Casimir bounds for V₄Cr₃ as a 7-site fragment of the face-centred cubic lattice

Sites 1, 5, 6, 7 are V⁴⁺ (s = 1/2); sites 2, 3, 4 are Cr³⁺ (s = 3/2). H = Σ J Sᵢ·Sⱼ over 9 bonds (model values, cm⁻¹):
J = 120 on 1–5
J = 30 on 2–6, 2–7, 3–5, 3–6, 4–5, 4–7
J = 6 on 2–3, 2–4
Bound E₀, the lowest of its 1024 energies, by splitting H into solvable pieces.

Bounds are rounded outwards (lower ones down, upper ones up). Gaps, the slack and its shares come from the printed numbers.

If H is a sum of pieces, E₀ is at least the sum of their lowest eigenvalues. S(A) sums the spins on the sites A, so S(A)² = Σ s(s+1) + 2Σ Sᵢ·Sⱼ. Two such spins of sizes a and b, coupled to c (written a ⊗ b → c), have S(A)·S(B) = [c(c+1) − a(a+1) − b(b+1)]/2. Images are under (3 4)(6 7).

Minimizing each bond, E₀ ≥ −120×(1/2)×(1/2 + 1) − 2×6×(3/2)×(3/2 + 1) − 6×30×(1/2)×(3/2 + 1) = −360. That would need S₂·S(3,4,6,7) = −2×3.75 − 2×1.25 = −10, below its minimum −7.5.

A star is a site with some of its neighbours. A linear program shares the couplings among stars:
  30 S₅·S(1,3,4) ≥ −30×(1/2)×(7/2 + 1) = −67.5
  6 S₂·S(3,4) ≥ −6×(3/2)×(3 + 1) = −36
  30 S₆·S(2,3) ≥ −30×(1/2)×(3 + 1) = −60; likewise S₇·S(2,4)
  90 S₁·S₅ ≥ −90×(1/2)×(1/2 + 1) = −67.5
Pairs in several pieces get their full J: 90 + 30 = 120 on 1–5 (and pairs equivalent by symmetry). So E₀ ≥ −67.5 − 36 − 2×60 − 67.5 = −291. No weights do better: ⟨Sᵢ·Sⱼ⟩ = −0.75 on 1–5, 2–6, 2–7, 3–5, 4–5; −3 on 2–3, 2–4; −1.25 on 3–6, 4–7 obeys all such inequalities at this energy. But it makes S(2,3,6)² = 8.25 + 2×(−3 − 0.75 − 1.25) = −1.75, below its minimum 0.75.

Adding triangles:
  30 S₅·S(1,3,4) ≥ −30×(1/2)×(7/2 + 1) = −67.5
  3 S(2,3,6)² ≥ 3×(1/2)×(3/2) = 2.25; likewise S(2,4,7)²
  24 S₆·S(2,3) ≥ −24×(1/2)×(3 + 1) = −48; likewise S₇·S(2,4)
  90 S₁·S₅ ≥ −90×(1/2)×(1/2 + 1) = −67.5
Pairs in several pieces get their full J: 90 + 30 = 120 on 1–5; 24 + 6 = 30 on 2–6, 3–6 (and pairs equivalent by symmetry). Subtract the squares' s(s+1) terms, 6×0.75 + 12×3.75 = 49.5. So E₀ ≥ −67.5 + 2×2.25 − 2×48 − 67.5 − 49.5 = −276. Bicliques such as S(2,5)·S(3,4) gain nothing.

S(A)², S(B)² and S(A)·S(B) commute, so mixed pieces are solvable too, bonded or not:
  30 S₅·S(1,3,4) ≥ −30×(1/2)×(7/2 + 1) = −67.5
  30 S₆·S(2,3) + 3 S(2,3)² is least at 1/2 ⊗ 2 → 3/2: 30×(−1.5) + 3×6 = −27 [2 images]
  90 S₁·S₅ ≥ −90×(1/2)×(1/2 + 1) = −67.5
Pairs in several pieces get their full J: 90 + 30 = 120 on 1–5 (and pairs equivalent by symmetry). Subtract the squares' s(s+1) terms, 12×3.75 = 45. So E₀ ≥ −67.5 − 2×27 − 67.5 − 45 = −234.

Any state's mean energy bounds E₀ from above. A collinear state with 5, 6, 7 down frustrates 2–3, 2–4 and gives −30 − 6×22.5 + 2×13.5 = −138. In a coupled state Sᵢ acts as gᵢS(A) (projection theorem), with g = 1 at first. Joining A to B adds the energy K times the product S(A)·S(B), where K = Σ J gᵢgⱼ over the bonds between them:
  Align S(2,3) to 3: g = 1/2, inner bonds 6×2.25 = 13.5.
  S(2,3) with S₆, 3 ⊗ 1/2 → 5/2: product (8.75 − 12 − 0.75)/2 = −2, K = 2×30×(1/2) = 30, energy −60; g scales by (12 − 2)/8.75 = 8/7 and −1/7.
  S(2,3,6) with S₄, 5/2 ⊗ 3/2 → 4: product (20 − 8.75 − 3.75)/2 = 3.75, K = 6×(4/7) = 24/7, energy 90/7; g scales by (8.75 + 3.75)/20 = 5/8 and 3/8.
  S(2,3,4,6) with S₇, 4 ⊗ 1/2 → 7/2: product (15.75 − 20 − 0.75)/2 = −2.5, K = 30×(5/14) + 30×(3/8) = 615/28, energy −3075/56; g scales by (20 − 2.5)/15.75 = 10/9 and −1/9.
  S₁ with S(2,3,4,6,7), 1/2 ⊗ 7/2 → 4: product (20 − 0.75 − 15.75)/2 = 1.75, K = 0, energy 0; g scales by (0.75 + 1.75)/20 = 1/8 and 7/8.
  S(1,2,3,4,6,7) with S₅, 4 ⊗ 1/2 → 7/2: product (15.75 − 20 − 0.75)/2 = −2.5, K = 120×(1/8) + 30×(25/72) + 30×(35/96) = 1745/48, energy −8725/96.
So E₀ ≤ 13.5 − 60 + 90/7 − 3075/56 − 8725/96 < −179.43, with S = 7/2.

method | certified E₀ | relative gap to −207.25
9 bonds | ≥ −360.00 | 74%
+ 25 stars | ≥ −291.00 | 40%
+ 2 triangles | ≥ −276.00 | 33%
+ 1 biclique | ≥ −276.00 | 33%
4 pieces as above | ≥ −234.00 | 13%
SDP, ⟨O†O⟩ ≥ 0 for O linear in the spins (13 moments, <0.1 s) | ≥ −346.87 | 67%
SDP, O quadratic (96 moments, <0.1 s) | ≥ −209.20 | 0.94%
collinear | ≤ −138.00 | 33%
coupled | ≤ −179.43 | 13%
diagonalization (blocks ≤ 46, <0.1 s) | −207.26 to −207.25 | 0

Uncertified ⟨Sᵢ·Sⱼ⟩, averaged over images, in the ground state (coupled state in brackets): −0.61 (−0.31) on 1–5, −0.17 (2.20) on 2–3, −0.82 (−0.95) on 2–6, −0.62 (−0.89) on 3–5, −0.76 (−0.97) on 3–6. The last split's slack, −207.25 + 234 = 26.75, divides among its pieces by how far their means in that state (from unrounded correlations) exceed their minima:
piece | mean | minimum | share with images
90 S₁·S₅ | −55.1 | −67.5 | 46%
30 S₅·S(1,3,4) | −55.5 | −67.5 | 45%
30 S₆·S(2,3) + 3 S(2,3)² | −25.8 | −27 | 9%

Diagonalization finds S = 5/2 for the ground state, not the coupled state's 7/2. It puts other total spins, led by 7/2, above −203.82, so at least 3.43 cm⁻¹ higher.